Anharmonic zero-point energy of AlH₂

In dimensionless normal coordinates q ∈ ℝ³, without rotational and Coriolis terms, model AlH₂ by H = Σωᵢ(pᵢ² + qᵢ²)/2 + V₃ + V₄ + 0.15Σqᵢ⁶, with pᵢ = −i∂ᵢ. In cm⁻¹, ω₁ = 1853 (Al–H stretch), ω₂ = 1811 (Al–H stretch) and ω₃ = 772 (bend), and

V₃ = −383q₁²q₂ + 22q₁²q₃ − 129q₂³ + 76q₂q₃² − 15q₃³,
V₄ = 12q₁⁴ + 69q₁²q₂² − 36q₁²q₃² + 11q₂⁴ − 33q₂²q₃² + 2.5q₃⁴.

These are the leading terms, rounded, of a fit to B3LYP/def2-TZVPP gradients, and the sextic wall is added by hand. Bound the lowest eigenvalue E. All claims are about this model, not about experiment.

Bounds, including any figure marked "at least", are rounded outwards (lower ones down, upper ones up), and the threshold for t is rounded up. Widths and percentages come from the printed numbers.

The wall is needed. Without it, the potential along q = t(0, 1, 1) is 1291.5t² − 68t³ − 19.5t⁴, negative beyond t = 6.58, so a wave packet moved out there has arbitrarily low energy.

The harmonic ground state has energy 2218, plus ¾(12 + 11 + 2.5) + ¼(69 − 36 − 33) = 19.125 from V₄ and 0.84375 from the wall. So E ≤ 2237.96875. At second order, V₃'s mean slopes lower this by 347²/3622 + 11.5²/1544 = 33.33, and its three-quantum states by 9.47 (6.65 from q₁²q₂). The result, 2195.17, is no bound.

For polynomials Wᵢ(q), ‖(∂ᵢ + Wᵢ)ψ‖² ≥ 0 says that pᵢ² ≥ ∂ᵢWᵢ − Wᵢ². So E ≥ L if the potential plus Σωᵢ(∂ᵢWᵢ − Wᵢ²)/2 − L is a sum of squares. A semidefinite program finds W and Gram matrices of sizes 13 and 7, which are then made exact and checked. The slack is the distance from L to the best upper bound, 2197.10, relative to the 40.9 by which the harmonic state lies above that.

terms in Wᵢ | coefficients | L | slack | time
linear | 7 | 1219.7 | 2390% | 100 ms
linear, and qᵢ², qᵢ³ | 12 | 1929.1 | 655% | 90 ms
any quadratic (without qᵢ³) | 17 | 1897.0 | 734% | 100 ms
cubic in qᵢ and one other mode | 30 | 2188.4 | 21% | 100 ms
any cubic | 33 | 2188.4 | 21% | 100 ms

Ritz's method gives E ≤ 2205.67 with up to 2 quanta (10 states), 2197.17 with up to 4 quanta (35 states), 2197.11 with up to 6 quanta (84 states) and 2197.10 with up to 14 quanta (680 states).

The last certificate's largest terms are

W₁ ≈ 0.997q₁ − 0.133q₁q₂ − 0.011q₁q₃² + 0.006q₁q₃ + 0.005q₁q₂²
W₂ ≈ 0.996q₂ − 0.129 − 0.07q₂² − 0.068q₁² + 0.02q₃²
W₃ ≈ 0.985q₃ + 0.049q₂q₃ − 0.019q₃² − 0.018q₁²q₃ − 0.018q₂²q₃

To first order, −383q₁²q₂ calls for 2·(−383)/5517 = −0.14 as the coefficient of q₁q₂ in W₁; the optimum has −0.13. The dual program is a relaxation: it minimizes the energy over moments of q that obey just these inequalities. The next table gives the fall in L when one Wᵢ alone is kept linear, and uncertified moments for linear W / cubic W / the best Ritz state.

mode | loss | ⟨q⟩ | ⟨q²⟩ | ⟨q⁴⟩
1 (1853) | 280 | 0 | 1.022 / 0.518 / 0.513 | 33.16 / 0.60 / 0.79
2 (1811) | 170 | 0.077 / 0.193 / 0.189 | 0.713 / 0.556 / 0.550 | 15.94 / 0.73 / 0.93
3 (772) | 22 | −0.015 / 0.016 / 0.015 | 1.471 / 0.512 / 0.511 | 67.62 / 0.80 / 0.78

Of the first row's slack, the second row (one-mode terms) removes 73%, and the fourth (those and pairs of modes) 99.11%. For this model of AlH₂, 2188.4 ≤ E ≤ 2197.10, a width of 0.40% of E. The harmonic value 2218 is too high by at least 20, and the second-order one is not excluded. With the wall raised from 0.15, the same methods give [2192.8, 2199.1] (width 6.3) at 0.45 and [2199.2, 2205.9] (width 6.7) at 1.5.

Gaps and ratios use the printed bounds unless stated. Intermediate decimals and uncertified values are each rounded from full precision, but the second-order result uses the printed terms. The final lower bound is the row 'any cubic', and needs its whole certificate, not just the terms printed.